# Squares built from the electrons' equations of motion: H₆⁻ as a flat ring with equal angles and spacing 1.55 Å

H₆⁻, as a flat ring with equal angles and spacing 1.55 Å. We keep all 7 electrons, in 6 atom-centred combinations of ROHF/6-31G orbitals of the doublet. They are 1 = s(H1), 2 = s(H2), 3 = s(H3), 4 = s(H4), 5 = s(H5), 6 = s(H6). Only the Coulomb integrals (pp|qq) are kept, and the mean field of the others is included in h. Off-diagonal elements of h that are smaller than 20 millihartree are dropped.

H = Σ h_pq E_pq + ½ Σ (pq|rs) (E_pq E_rs − δ_qr E_ps), where E_pq = a†_p↑ a_q↑ + a†_p↓ a_q↓. It is defined by these rounded integrals, in units of 10 millihartree, with h_pq = h_qp and (pq|rs) = (qp|rs) = (rs|pq). Any others are zero.
h11 = −169, h22 = −168, h33 = −168, h44 = −169, h55 = −168, h66 = −168, h12 = −12, h16 = −12, h23 = −11, h25 = −2, h26 = 3, h34 = −12, h35 = 3, h36 = −2, h45 = −12, h56 = −11
(11|11) = 69, (11|22) = 32, (11|33) = 19, (11|44) = 17, (11|55) = 19, (11|66) = 32, (22|22) = 64, (22|33) = 31, (22|44) = 19, (22|55) = 17, (22|66) = 20, (33|33) = 64, (33|44) = 32, (33|55) = 20, (33|66) = 17, (44|44) = 69, (44|55) = 32, (44|66) = 19, (55|55) = 64, (55|66) = 31, (66|66) = 64

Proved bounds are rounded outwards, and the gaps between them come from the printed numbers. Means, estimates and other approximate numbers below are rounded one at a time, so a list of them can miss its exact total in the last digit, and one that shows as zero may just be small. The bounds and gains that are used to compare choices come from unrounded coefficients, so a proof with rounded ones can differ from them. Choices that are combined are tuned again together, so their gains do not simply add.

The aim is to bound the lowest energy E of 7 electrons from below, with one pair of squares for each spin orbital. Write a1 = a_1↑, s1↓ = 2 a†_1↓ a_1↓ − 1, z1 = E_11 − 1, T12 = E_12 + E_21 and |A|² = A†A. In these terms,
H = −653 − 15.5 z1 − 17 z2 − 17 z3 − 15.5 z4 − 17 z5 − 17 z6 − 12 T12 − 12 T16 − 11 T23 − 2 T25 + 3 T26 − 12 T34 + 3 T35 − 2 T36 − 12 T45 − 11 T56 + 34.5 z1² + 32 z2² + 32 z3² + 34.5 z4² + 32 z5² + 32 z6² + 32 z1 z2 + 19 z1 z3 + 17 z1 z4 + 19 z1 z5 + 32 z1 z6 + 31 z2 z3 + 19 z2 z4 + 17 z2 z5 + 20 z2 z6 + 32 z3 z4 + 20 z3 z5 + 17 z3 z6 + 32 z4 z5 + 19 z4 z6 + 31 z5 z6

## A trial state

For an upper bound use a Gutzwiller state ψ. Start from the determinant with these molecular orbitals, given as unnormalized combinations of orbitals 1 to 6:
two electrons in each of (−3, 0, 7, 10, 7, 0), (13, 20, 13, 0, −7, 0) and (13, 0, −7, 0, 13, 20)
one up electron in (0, 1, −1, 0, 1, −1)
Expand it in occupations of the original orbitals, and multiply each term by g_p for every doubly occupied p, with g = (0.6, 0.55, 0.55, 0.6, 0.55, 0.55).
Summing exactly over its determinants gives, after rounding,
⟨z⟩ ≈ (0.06, 0.22, 0.22, 0.06, 0.22, 0.22), with the variances (0.32, 0.31, 0.31, 0.32, 0.31, 0.31)
⟨T12⟩ ≈ 1.22, ⟨T16⟩ ≈ 1.22, ⟨T23⟩ ≈ 0.73, ⟨T25⟩ ≈ −0.21, ⟨T26⟩ ≈ −0.52, ⟨T34⟩ ≈ 1.22, ⟨T35⟩ ≈ −0.52, ⟨T36⟩ ≈ −0.21, ⟨T45⟩ ≈ 1.22, ⟨T56⟩ ≈ 0.73
and E ≤ −695.76.

## The squares

The commutator [a_p, H] is a sum of hops h_pq a_q, plus a_p times the potential of the other electrons. Take an operator of that form, with adjustable coefficients:
B_p = (φ_p + Δ_p s_p↓) a_p + Σ f_pq a_q, with φ_p = v_p + Σ Λ_pq z_q, and both sums over q ≠ p.
If B_p were exactly [a_p, H − μN], and removing an electron from p and adding one to it each cost a sharp energy w, measured from the chemical potential μ, then w a_p + B_p and w a_p† − B_p† would both annihilate the ground state. Scaling w and B_p together only changes the weight of their squares, so our w needn't be that energy. So let G_p be (|w a_p + B_p|² + |w a_p† − B_p†|²)/4w, plus the same with the spins exchanged. Its terms with six fermion operators cancel, and expanding gives
G_p = w/2 + ½ Σ f_pq (1 − Λ_pq/2w) T_pq + Δ_p (2 z_p² − 1) + (1 + Δ_p/w) φ_p z_p + (Σ f_pq² + Δ_p² + φ_p²)/2w ≥ 0.
We allow an f_pq only where h_pq isn't zero. Then f_pq + f_qp ≈ 2 h_pq would pay for a whole hop, though it is usually best to pay for only part. Each Δ_p takes 2 Δ_p z_p² out of the repulsion, and the constant is least when w² ≈ Σ f_pq² + Δ_p² + v_p². Whatever hopping is left over can still be bounded by filling levels, and whatever repulsion is left over can be dropped, so long as it stays positive.

## Using only each orbital's own repulsion

Begin with every Λ = 0. For charges that add up to zero, the repulsion is at least about 12.0 Σ z², so equal Δ could be at most about 6.0. Tuning all the coefficients numerically, and keeping the best of five attempts after rounding, gives
w1 = 12.9, B1 = (−1.9 + 6.6 s1↓) a1 − 7.8 a2 − 7.8 a6
w2 = 10.8, B2 = (−3.3 + 5.6 s2↓) a2 − 6.5 a1 − 5.5 a3 + 0.2 a5 + 2.8 a6
w3 = 10.8, B3 = (−3.3 + 5.6 s3↓) a3 − 5.5 a2 − 6.5 a4 + 2.8 a5 + 0.2 a6
w4 = 12.9, B4 = (−1.9 + 6.6 s4↓) a4 − 7.8 a3 − 7.8 a5
w5 = 10.8, B5 = (−3.3 + 5.6 s5↓) a5 + 0.2 a2 + 2.8 a3 − 6.5 a4 − 5.5 a6
w6 = 10.8, B6 = (−3.3 + 5.6 s6↓) a6 − 6.5 a1 + 2.8 a2 + 0.2 a3 − 5.5 a5

Expanded and rounded, without the terms that round to zero, these give
G1 ≈ 6.4 − 2.9 z1 − 3.9 T12 − 3.9 T16 + 13.2 z1²
G2 ≈ 5.5 − 5 z2 − 3.3 T12 − 2.8 T23 + 0.1 T25 + 1.4 T26 + 11.2 z2²
G3 ≈ 5.5 − 5 z3 − 2.8 T23 − 3.3 T34 + 1.4 T35 + 0.1 T36 + 11.2 z3²
G4 ≈ 6.4 − 2.9 z4 − 3.9 T34 − 3.9 T45 + 13.2 z4²
G5 ≈ 5.5 − 5 z5 + 0.1 T25 + 1.4 T35 − 3.3 T45 − 2.8 T56 + 11.2 z5²
G6 ≈ 5.5 − 5 z6 − 3.3 T16 + 1.4 T26 + 0.1 T36 − 2.8 T56 + 11.2 z6²

What the unrounded G leave is
H − Σ G ≈ −687.7 − 12.6 z1 − 12 z2 − 12 z3 − 12.6 z4 − 12 z5 − 12 z6 − 4.9 T12 − 4.9 T16 − 5.5 T23 − 2.2 T25 + 0.2 T26 − 4.9 T34 + 0.2 T35 − 2.2 T36 − 4.9 T45 − 5.5 T56 + 21.3 z1² + 20.8 z2² + 20.8 z3² + 21.3 z4² + 20.8 z5² + 20.8 z6² + 32 z1 z2 + 19 z1 z3 + 17 z1 z4 + 19 z1 z5 + 32 z1 z6 + 31 z2 z3 + 19 z2 z4 + 17 z2 z5 + 20 z2 z6 + 32 z3 z4 + 20 z3 z5 + 17 z3 z6 + 32 z4 z5 + 19 z4 z6 + 31 z5 z6
Exact elimination shows that its quadratic part W(z), before rounding, is nonnegative for charges that add up to zero, so we can drop the square W(z − m), with the tuned centre m = (0.1, 0.2, 0.2, 0.1, 0.2, 0.2), which has the same sum as z. With the unrounded coefficients, that leaves a constant of at least −788.74 and a matrix of terms in the E_pq whose eigenvalues, rounded down, are 3.1, 10.07, 11.53, 18.13, 18.15 and 26.58. Filling the lowest gives E ≥ −788.74 + 2·3.1 + 2·10.07 + 2·11.53 + 18.13 = −721.21.

The lower bound is at most 25.45 below the upper bound. Evaluating each nonnegative part in ψ shows where that slack lies.

| part | slack |
| --- | --- |
| G1 | 0.98 |
| G2 | 1.62 |
| G3 | 1.62 |
| G4 | 0.98 |
| G5 | 1.62 |
| G6 | 1.62 |
| the dropped square W(z − m) | 13.02 |
| the one-electron part, above its minimum | 3.99 |

## Adding the other orbitals' charges

The Δ are limited by the patterns of charges on which W nearly vanishes, and it is smallest on about (1.0, −1.0, 1.0, −1.0, 1.0, −1.0). These squares make each charge fluctuate, but say nothing about how different charges are correlated, so the bound acts as if they fluctuated together in the cheapest way. A term Λ_pq lets G_p limit the covariance of z_p and z_q, so it should help most where the covariance that the bound assumes is furthest from that in ψ. The table has the ten pairs with the largest (pp|qq) + |h_pq|, and we try no others. The last column is the gain from allowing that pair's two Λ (computed, allowing several squares for each orbital, and not proved).

| pair | covariance that the bound assumes | in ψ | gain |
| --- | --- | --- | --- |
| 1–2 | −0.24 | −0.13 | 1.46 |
| 1–3 | 0.24 | −0.02 | 1.91 |
| 1–5 | 0.24 | −0.02 | 1.91 |
| 1–6 | −0.24 | −0.13 | 1.46 |
| 2–3 | −0.23 | −0.07 | 1.79 |
| 2–6 | 0.23 | −0.05 | 2.02 |
| 3–4 | −0.24 | −0.13 | 1.46 |
| 3–5 | 0.23 | −0.05 | 2.02 |
| 4–5 | −0.24 | −0.13 | 1.46 |
| 5–6 | −0.23 | −0.07 | 1.79 |

A pair can help with others though not alone, so we start from all those in the table, and leave out each in turn, smallest gain first, if 90% of their combined gain remains. With several squares still allowed, all the pairs in the table would together gain about 6.66, and 2–3, 2–6, 3–4, 3–5, 4–5 and 5–6 alone give 6.07 of that. Tuning again as before, with just one G for each orbital, gives
w1 = 14.5, B1 = (−2.2 + 8.1 s1↓) a1 − 8.5 a2 − 8.5 a6
w2 = 15.2, B2 = (−4.6 + 8.1 s2↓ + 2 z3 − 2.8 z6) a2 − 8.9 a1 − 7.9 a3 + 0.4 a5 + 3.7 a6
w3 = 23.4, B3 = (−11.5 + 14.7 s3↓ + 7.4 z2 + 13.6 z4 + 5.1 z5) a3 − 10.9 a2 − 9.7 a4 + 4.5 a5 + 0.6 a6
w4 = 21.5, B4 = (−4.4 + 12.6 s4↓ + 2.9 z3 + 2.9 z5) a4 − 11.7 a3 − 11.7 a5
w5 = 23.4, B5 = (−11.5 + 14.7 s5↓ + 5.1 z3 + 13.6 z4 + 7.4 z6) a5 + 0.6 a2 + 4.5 a3 − 9.7 a4 − 10.9 a6
w6 = 15.2, B6 = (−4.6 + 8.1 s6↓ − 2.8 z2 + 2 z5) a6 − 8.9 a1 + 3.7 a2 + 0.4 a3 − 7.9 a5

Expanded and rounded, without the terms that round to zero, these give
G1 ≈ 6.6 − 3.4 z1 − 4.3 T12 − 4.3 T16 + 16.2 z1²
G2 ≈ 7.5 − 7.1 z2 − 0.6 z3 + 0.8 z6 − 4.5 T12 − 3.7 T23 + 0.2 T25 + 2 T26 + 16.2 z2² + 0.1 z3² + 0.3 z6² + 3.1 z2 z3 − 4.3 z2 z6 − 0.4 z3 z6
G3 ≈ 9.4 − 3.6 z2 − 18.7 z3 − 6.7 z4 − 2.5 z5 − 4.6 T23 − 3.4 T34 + 2 T35 + 0.3 T36 + 1.2 z2² + 29.4 z3² + 4 z4² + 0.6 z5² + 12 z2 z3 + 4.3 z2 z4 + 1.6 z2 z5 + 22.1 z3 z4 + 8.3 z3 z5 + 3 z4 z5
G4 ≈ 8.7 − 0.6 z3 − 7 z4 − 0.6 z5 − 5.5 T34 − 5.5 T45 + 0.2 z3² + 25.2 z4² + 0.2 z5² + 4.6 z3 z4 + 0.4 z3 z5 + 4.6 z4 z5
G5 ≈ 9.4 − 2.5 z3 − 6.7 z4 − 18.7 z5 − 3.6 z6 + 0.3 T25 + 2 T35 − 3.4 T45 − 4.6 T56 + 0.6 z3² + 4 z4² + 29.4 z5² + 1.2 z6² + 3 z3 z4 + 8.3 z3 z5 + 1.6 z3 z6 + 22.1 z4 z5 + 4.3 z4 z6 + 12 z5 z6
G6 ≈ 7.5 + 0.8 z2 − 0.6 z5 − 7.1 z6 − 4.5 T16 + 2 T26 + 0.2 T36 − 3.7 T56 + 0.3 z2² + 0.1 z5² + 16.2 z6² − 0.4 z2 z5 − 4.3 z2 z6 + 3.1 z5 z6

What the unrounded G leave is
H − Σ G ≈ −702 − 12.1 z1 − 7.2 z2 + 5.4 z3 + 4.8 z4 + 5.4 z5 − 7.2 z6 − 3.3 T12 − 3.3 T16 − 2.7 T23 − 2.5 T25 − T26 − 3.1 T34 − T35 − 2.5 T36 − 3.1 T45 − 2.7 T56 + 18.3 z1² + 14.4 z2² + 1.7 z3² + 1.4 z4² + 1.7 z5² + 14.4 z6² + 32 z1 z2 + 19 z1 z3 + 17 z1 z4 + 19 z1 z5 + 32 z1 z6 + 15.9 z2 z3 + 14.7 z2 z4 + 15.8 z2 z5 + 28.6 z2 z6 + 2.3 z3 z4 + 3 z3 z5 + 15.8 z3 z6 + 2.3 z4 z5 + 14.7 z4 z6 + 15.9 z5 z6
Exact elimination shows that its quadratic part W(z), before rounding, is nonnegative for charges that add up to zero, so we can drop the square W(z − m), with the tuned centre m = (0.32, −0.02, 0.2, 0.32, 0.2, −0.02), which has the same sum as z. With the unrounded coefficients, that leaves a constant of at least −782.58 and a matrix of terms in the E_pq whose eigenvalues, rounded down, are 3.94, 8.95, 13.72, 14.18, 14.18 and 19.63. Filling the lowest gives E ≥ −782.58 + 2·3.94 + 2·8.95 + 2·13.72 + 14.18 = −715.18.

The lower bound is at most 19.42 below the upper bound. Evaluating each nonnegative part in ψ shows where that slack lies.

| part | slack |
| --- | --- |
| G1 | 1.23 |
| G2 | 2.57 |
| G3 | 3.99 |
| G4 | 1.89 |
| G5 | 3.99 |
| G6 | 2.57 |
| the dropped square W(z − m) | 0.65 |
| the one-electron part, above its minimum | 2.53 |

## Result

So −715.18 ≤ E ≤ −695.76 is proved for this Hamiltonian. The window is 19.42 wide (about 194 millihartree). Diagonalizing in floating point gives E ≈ −697.58, which isn't part of the proof.